Cutting planes from counting electrons and coupling spins: 11 electrons in 7 orbitals of the ozonide ion with its O2–O3 bond stretched to 2.30 Å

The ozonide ion (O₃⁻, SMILES [O]O[O-], with its heavy atoms numbered from the left), with its O2–O3 bond stretched from 1.33 to 2.30 Å. It lies in the xy plane. Bond lengths in Å: O1–O2 1.33. We keep 11 electrons in 7 atom-centred combinations of ROHF/cc-pVDZ orbitals of the doublet, and freeze the other 14. They are 1 = s(O1), 2 = p(O3), 3 = pz(O1), 4 = pz(O2), 5 = p(O1), 6 = p(O2), 7 = p′(O3).

H = Σ h_pq E_pq + ½ Σ (pq|rs)(E_pq E_rs − δ_qr E_ps), where E_pq = a_p†a_q + b_p†b_q, and a and b annihilate up and down electrons. Our bounds are for this finite model, defined by these rounded integrals, with h_pq = h_qp, (pq|rs) = (qp|rs) = (rs|pq) and all others zero. All energies are in millihartree.
h11 = −5312, h22 = −2872, h33 = −4889, h44 = −4300, h55 = −4881, h66 = −4327, h77 = −2978, h15 = −20, h16 = −1, h17 = 26, h25 = 4, h26 = −4, h27 = 9, h34 = −63, h56 = −88, h57 = 7, h67 = 1
(11|11) = 853, (11|22) = 158, (11|33) = 756, (11|44) = 317, (11|55) = 753, (11|66) = 315, (11|77) = 164, (22|22) = 789, (22|33) = 165, (22|44) = 220, (22|55) = 168, (22|66) = 233, (22|77) = 711, (33|33) = 800, (33|44) = 355, (33|55) = 716, (33|66) = 348, (33|77) = 173, (44|44) = 773, (44|55) = 349, (44|66) = 700, (44|77) = 243, (55|55) = 793, (55|66) = 353, (55|77) = 176, (66|66) = 782, (66|77) = 259, (77|77) = 792
(13|13) = 139, (14|14) = 1, (15|15) = 138, (16|16) = 1, (27|27) = 40, (34|34) = 3, (35|35) = 40, (45|45) = 1, (46|46) = 39, (47|47) = 1, (56|56) = 3, (67|67) = 3
(11|12) = 2, (11|15) = −1, (11|17) = −1, (11|25) = −1, (11|26) = 1, (11|27) = −2, (11|34) = −16, (11|56) = −10, (11|67) = 1, (22|12) = −1, (22|15) = 10, (22|17) = 4, (22|25) = −1, (22|26) = −1, (22|56) = −1, (22|57) = −4, (22|67) = 14, (33|12) = 1, (33|17) = −4, (33|25) = −1, (33|26) = 1, (33|27) = −2, (33|34) = −10, (33|56) = −3, (33|57) = −1, (33|67) = 1, (44|12) = −1, (44|15) = −1, (44|16) = 1, (44|17) = −1, (44|26) = −1, (44|27) = 1, (44|34) = −3, (44|56) = −1, (44|67) = 9, (55|12) = 1, (55|15) = 1, (55|17) = −4, (55|25) = −1, (55|26) = 1, (55|27) = −2, (55|34) = −8, (55|56) = −4, (55|57) = −1, (55|67) = 1, (66|12) = −1, (66|15) = −1, (66|16) = 1, (66|17) = −1, (66|26) = −1, (66|34) = −3, (66|56) = −2, (66|57) = −1, (66|67) = 10, (77|12) = −1, (77|15) = 10, (77|17) = 4, (77|25) = −1, (77|34) = −1, (77|56) = −1, (77|57) = −5, (77|67) = 15
(13|14) = −8, (13|37) = −3, (15|16) = −7, (15|27) = −1, (15|57) = −3, (15|67) = −1, (26|27) = 1, (34|56) = 2, (35|45) = −1, (35|46) = 3, (46|47) = 1

How far can a lower bound on the energy E of the lowest doublet be raised by linear inequalities that can be derived by hand, with no new matrix conditions? The variational 2-RDM (two-electron reduced density matrix) lower bound, or bootstrap, is a semidefinite program. Its unknowns are the one- and two-body moments (expectation values), and it minimizes ⟨H⟩ under conditions that the true state meets. The moments that it finds, the minimizer, need not be those of any state. They can be taken real, and averaged over spin rotations and the changes of orbitals' signs that leave H unchanged. For an open shell, averaging over rotations makes the program smaller but the bound weaker. We start with the sum rules ⟨N⟩ = 11, ⟨E_pq N⟩ = 11⟨E_pq⟩ and ⟨S²⟩ = ¾, and with ⟨O†O⟩ ≥ 0 for every O that removes two electrons (the P condition), adds two (Q) or moves one (G). At each step we try several further conditions, and keep the cheapest that gains at least three quarters as much as the best.

For orbital 1, say, α1 = a1†a1, β1 = b1†b1, α1′ = 1 − α1, n1 = E11, m1 = 2 − n1, q1 = n1 − 1, S1 is its spin, and z1 and s1 project on zero and single occupation. A configuration lists the number of electrons in each orbital. The upper bound comes from a trial state, here the lowest doublet eigenvector, at −26089.168. Its main configurations, with their weights rounded down, are 2112221 60.0%, 2121221 28.0%, 2112212 8.7%, 2121212 1.4%, 2121122 1.0%, 2112122 0.64%. Numbers are computed in floating point unless they are called proved. Proved bounds are rounded outwards. Unproved energies and gains can be off by 1 in their last digit, as we round them so that they add up. Working uses the printed numbers, an expectation value given without working uses the unrounded moments, and a 0 may be a small number rounded.

Step 1. P, Q and G give −26124.844, which leaves a gap of 35.676. We show a few of the moments, rounded, in units of 10⁻³. We mostly pick ones that differ a lot from the trial state's, or that a test below depends on.
moment | meaning | trial state | minimizer
m5 | holes in p(O1) | 17 | 359
q2 | excess electrons in p(O3) | 0 | 165
q2q7 | excess electrons in p(O3) times excess electrons in p′(O3) | 0 | −95
S3·S7 | spin correlation of pz(O1) and p′(O3) | −291 | 20
S5·S7 | spin correlation of p(O1) and p′(O3) | 0 | −212
E65 | an electron from p(O1) to p(O2) | 36 | 324
E64E35 | electrons from pz(O2) to p(O2) and from p(O1) to pz(O1) | 9 | −85
Against the trial state, the minimizer changes the terms of H that move no electrons by −9.94. Among the others, it saves most on moving an electron from p(O1) to p(O2) (−67.25).

To find the numbered tests, we scan thousands of simple inequalities at the minimizer, and pick a few that it breaks, favouring short ones with a large estimated gain.

(1) Let F be the part of H on p(O3), p(O2) and p′(O3), with the mean field of electrons outside (2 in orbital 1, 1 in orbital 3, 2 in orbital 4, 2 in orbital 5), which makes h22 = −1615, h66 = −1286, h77 = −1640, h26 = −1, h27 = 1 and h67 = 23.
Diagonalizing it for each number of electrons and spin that can occur there, and rounding down to eighths, shows that F is at least: (0, 0) 0, (1, ½) −1641.625, (2, 0) −2682, (2, 1) −2681.375, (3, ½) −3389.875, (3, 3/2) −3381, (4, 0) −3376.125, (4, 1) −3417.375, (5, ½) −3051.75, (6, 0) −1993.
With X = n2 + n6 + n7 − 4 and T = S2 + S6 + S7, it follows that F ≥ L = −3376.125 + 169 X + 171 X² − 21 T². This is a subsystem constraint.
As plain numbers, the minimizer has ⟨F⟩ = −3379.08, ⟨X⟩ = 0.0375, ⟨X²⟩ = 0.2109 and ⟨T²⟩ = 1.2677, so ⟨F − L⟩ = −3379.08 + 3376.125 − 169(0.0375) − 171(0.2109) + 21(1.2677) ≈ −18.73, which is impossible. The trial state gives 2.65.

(2) X = q2 + q7, the electrons in p(O3) and p′(O3) less 2, takes integer values, so X² ≥ X.
⟨X⟩ = ⟨q2 + q7⟩ = 165 + 208 = 373
⟨X²⟩ = ⟨2 − s2 − s7 + 2 q2q7⟩ = 2000 − 835 − 790 + 2(−95) = 185
⟨½X(X − 1)⟩ = ½(185) − ½(373) = −94, which is impossible. The trial state gives 0.

A condition's cost is its number of Lagrange multipliers: one for an equation or inequality, and r(r + 1)/2 for each spin block with r rows, which makes 3724 for P, Q and G. Its gain is the rise in the bound when we add it and solve again.
condition | cost | gain
(1) alone | 1 | 3.268
(2) alone | 1 | 29.530
(2) for every choice of orbitals | 21 | 29.594
We keep (2) alone, and the gap falls to 6.146.

Step 2. The unit is now 10⁻⁴.
moment | meaning | trial state | minimizer
q2 | excess electrons in p(O3) | 2 | 167
m5q7 | holes in p(O1) times excess electrons in p′(O3) | 168 | 1174
S3·S7 | spin correlation of pz(O1) and p′(O3) | −2912 | 267
S5·S7 | spin correlation of p(O1) and p′(O3) | 0 | −2784
E65 | an electron from p(O1) to p(O2) | 360 | 3824

(3) An orbital that is empty or doubly occupied acts as a spin ½ (Anderson's pseudospin), which adding a pair flips. W = ¼[(n2 − 1)(n5 − 1) − (E25² + E52²)] is a product of the pseudospins of p(O3) and p(O1). It is ¼ or −¾ if neither is singly occupied, and otherwise 0. So W ≤ ¼(1 − s2).
⟨¼(1 − s2) − W⟩ = ⟨¼ − ¼ q2 − ¼ s2 + ¼ q2m5 + ½ E25²⟩ = 2500 − ¼(167) − ¼(9829) + ¼(−78) + ½(−9) = −23, which is impossible. The trial state gives 0.1.

(4) X = m5 + m6 − q7, or 5 less the electrons in p(O1), p(O2) and p′(O3), takes integer values, so X² ≥ X.
⟨X⟩ = ⟨m5 + m6 − q7⟩ = 4894 + 3614 − 1500 = 7008
⟨X²⟩ = ⟨1 + m5 + m6 + 2 z5 + 2 z6 − s7 + 2 m5m6 − 2 m5q7 − 2 m6q7⟩ = 10000 + 4894 + 3614 + 2(46) + 2(126) − 8366 + 2(800) − 2(1174) − 2(1538) = 6662
⟨½X(X − 1)⟩ = ½(6662) − ½(7008) = −173, which is impossible. The trial state gives 4.8.

(5) While p(O1) holds one electron, the other orbitals have spin 0 or 1, to make ½ in all. Then S5·S = ½(S² + S5² − (S − S5)²) is ¾ or −¼. So S5·S ≥ −¼ s5.
⟨S5·S⟩ = ⟨¾ s5 + S1·S5 + S2·S5 + S3·S5 + S4·S5 + S5·S6 + S5·S7⟩ = ¾(4801) + (−1) + (−2271) + 9 + 19 + (−598) + (−2784) ≈ −2025
⟨¼ s5 + S5·S⟩ = ¼(4801) + (−2025) ≈ −825, which is impossible. The trial state gives 146. Mixing in 825/971 ≈ 85% of the trial state would repair it, so alone it can close at most that much of the gap.

condition | cost | gain
(3) alone | 1 | 0.074
(4) alone | 1 | 0.120
(5) alone | 1 | 0.336
(1) alone | 1 | 0.004
(5) for every choice of orbitals | 7 | 0.336
(4) for every choice of orbitals | 35 | 0.121
(3) for every choice of orbitals | 42 | 0.081
The last addition has cut the gain of (1) from 3.268 to 0.004. We keep (5) alone, and the gap falls to 5.810.

Step 3.
moment | meaning | trial state | minimizer
q2 | excess electrons in p(O3) | 2 | 167
S3·S7 | spin correlation of pz(O1) and p′(O3) | −2912 | 44
S5·S7 | spin correlation of p(O1) and p′(O3) | 0 | −2975
E65 | an electron from p(O1) to p(O2) | 360 | 4100
E26² | a pair from p(O2) to p(O3) | 0 | −26

(6) W = ¼[(n2 − 1)(n6 − 1) − (E26² + E62²)] is a product of the pseudospins of p(O3) and p(O2). It is ¼ or −¾ if neither is singly occupied, and otherwise 0. So W ≤ ¼(1 − s2).
⟨¼(1 − s2) − W⟩ = ⟨¼ − ¼ q2 − ¼ s2 + ¼ q2m6 + ½ E26²⟩ = 2500 − ¼(167) − ¼(9829) + ¼(−13) + ½(−26) = −15.25, which is impossible. The trial state gives 0.3.

(7) X = α2 + β2 + α5′ − 1 takes integer values, so X(X − 1) ≥ 0.
⟨½X(X − 1)⟩ = ⟨1 − α2 − β2 − α5′ + α2β2 + α2α5′ + β2α5′⟩ = 10000 − 5083 − 5083 − 2627 + 169 + 1801 + 786 = −37, which is impossible. The trial state gives 0.3.

condition | cost | gain
(6) alone | 1 | 0.047
(7) alone | 1 | 0.037
(4) alone | 1 | 0.078
(4) for every choice of orbitals | 35 | 0.079
(6) for every choice of orbitals | 42 | 0.075
(7) for every choice of orbitals | 42 | 0.037
We keep (4) alone, and the gap falls to 5.732.

One more scan finds no promising inequality that differs much from the earlier tests, so we stop.

Erdahl's T1 condition is ⟨O†O + OO†⟩ ≥ 0 for any sum O of products of three annihilators. The three-body terms cancel. T2 is like T1, but for products of a creator followed by two annihilators. T2′ extends T2 by letting each of its two squares add its own single annihilators, on any of the same orbitals, to O.
These three additions cost 3, and close 84% of the gap. Leaving out each addition in turn would lose 29.944, 0.294 and 0.078. For comparison, P, Q and G would leave 35.638 with all of T1 at a cost of 6958, or 30.223 with all of T2′ at a cost of 74781. On top of all of T2′, our inequalities would still gain 28.458, so it doesn't imply them all.

For the member of the multiplet with Sz = S, which S₊ annihilates, instead of the average over rotations, P, Q and G alone would cost 10675 and leave an energy gap of 31.772.

For the conditions that we kept, the Lagrange multipliers write H as a constant plus terms with nonnegative expectation values (a sum-of-squares certificate, too long to print). Rounding them and the trial state, checking in exact arithmetic and rounding the result outwards proves −26094.901 ≤ E ≤ −26089.167.
Evaluating the certificate in the trial state shows where the remaining gap is, rounded so as to add up: 0.066 in P, 1.002 in Q, 4.566 in G, 0.001 in (2), 0.094 in (5) and 0.003 in (4).